Stretching zero-point energy of FPS

Consider the 2 bonds of FPS, leaving out all other motion: 1 is P–F (1.606 Å, a = 2.06 Å⁻¹); 2 is P–S (1.899 Å, a = 1.65 Å⁻¹). With Δrᵢ a bond's extension and aᵢ its Morse parameter, let xᵢ = aᵢΔrᵢ ∈ ℝ, pᵢ = −i∂/∂xᵢ and yᵢ = 1 − exp(−xᵢ). Wilson's kinetic matrix and B3LYP/def2-TZVPP force constants, rounded and without couplings under 0.4%, give symmetric matrices g and f. In cm⁻¹, H = p·gp + y·fy, with

p·gp = 6.08p₁² + 2.92p₂² − 1.2p₁p₂,
y·fy = 25300y₁² + 47500y₂² + 5600y₁y₂.

Bound its lowest eigenvalue E. All claims are about this model, not about experiment.

Bounds, including any figure marked "at least" or "at most", are rounded outwards (lower ones down, upper ones up); within lower bounds, ε and d·η/2 are rounded up, and the bonds' energies down, while the full N is shrunk slightly. The percentages below come from the printed numbers.

Uncoupled, each bond would be a Morse oscillator with energy √(gᵢᵢfᵢᵢ) − gᵢᵢ/4, in all 390.684 + 371.694 = 762.378. Since |2gᵢⱼpᵢpⱼ| ≤ ε(gᵢᵢpᵢ² + gⱼⱼpⱼ²) for ε = |gᵢⱼ|/√(gᵢᵢgⱼⱼ), and likewise for f, paying for the cross terms leaves the shares (0.857, 0.857) of the gᵢᵢ and (0.919, 0.919) of the fᵢᵢ. So E ≥ 346.76 + 329.88 = 676.64, and with one quantum in bond 2 the next level is at least 1332.66.

Completing a square with any vector field F(x) gives p·gp ≥ div F − F·g⁻¹F. Take F = N(y − η) for a matrix N with diagonal d, so that div F = Σdᵢ(1 − yᵢ), and put η = f⁻¹d/2. What remains is a quadratic form, and

E ≥ tr N − d·η/2 whenever f − Nᵀg⁻¹N ⪰ 0.

For N = diag(377.9, 358.2) that matrix has the pivots 1330, 13.4, and E ≥ 736.1 − 1.95. The choice N = √(gf) makes the matrix vanish. Its trace is half the sum of the harmonic frequencies 729.0, 790.7, which before their rounding is at least 759.851. It has d = (389.88, 369.97) and η = (0.00732, 0.00346), whose unrounded values give d·η/2 ≤ 2.068. A rounded version that passes the test exactly is N = [389.87, −15.1; −9.22, 369.97], which gives 757.772.

From above, take the product of exp(−bᵢ(1 − mᵢ)xᵢ + bᵢyᵢ), with b = (64.51, 127.5) and means ⟨y⟩ = m = (0.00737, 0.00349). Its energy is 380.17 (kinetic) + 380.27 (variances) + 2.10 (m·fm). Ritz's method multiplies it by polynomials in y. Each distance below is to the best opposite bound, 757.794196 or 757.794262, relative to the anharmonic correction 2.068.

method | bound | distance | time
N diagonal | ≥ 734.15 | 1140% | 30 ms
N full (4 entries) | ≥ 757.783 | 0.54% | <1 ms
degree 0 (1 function) | ≤ 762.6 | 232% | 10 ms
degree 2 (6 functions) | ≤ 757.844 | 2.4% | 10 ms
degree 4 (15 functions) | ≤ 757.79498 | 0.038% | 10 ms
degree 6 (28 functions) | ≤ 757.794262 | 0.0032% | 10 ms

Temple's inequality, with the variance 0.03726 at degree 6 and the next level's bound 1332.66, gives E ≥ 757.794196. That beats the full N. So 757.794196 ≤ E ≤ 757.794262 for FPS, and the uncoupled value is too high by at least 4.5.

Relative to the diagonal, bonds 1 and 2 are coupled by −0.142 in g and 0.081 in f, and their y's have correlation −0.111 in the Ritz state. Ignoring it costs at most 24 from below (N diagonal) and at most 4.9 from above (a product).

Gaps and ratios use the printed bounds unless stated. Intermediate decimals and uncertified values are each rounded from full precision. The final lower bound is from Temple's inequality. The rounded N that is printed proves less.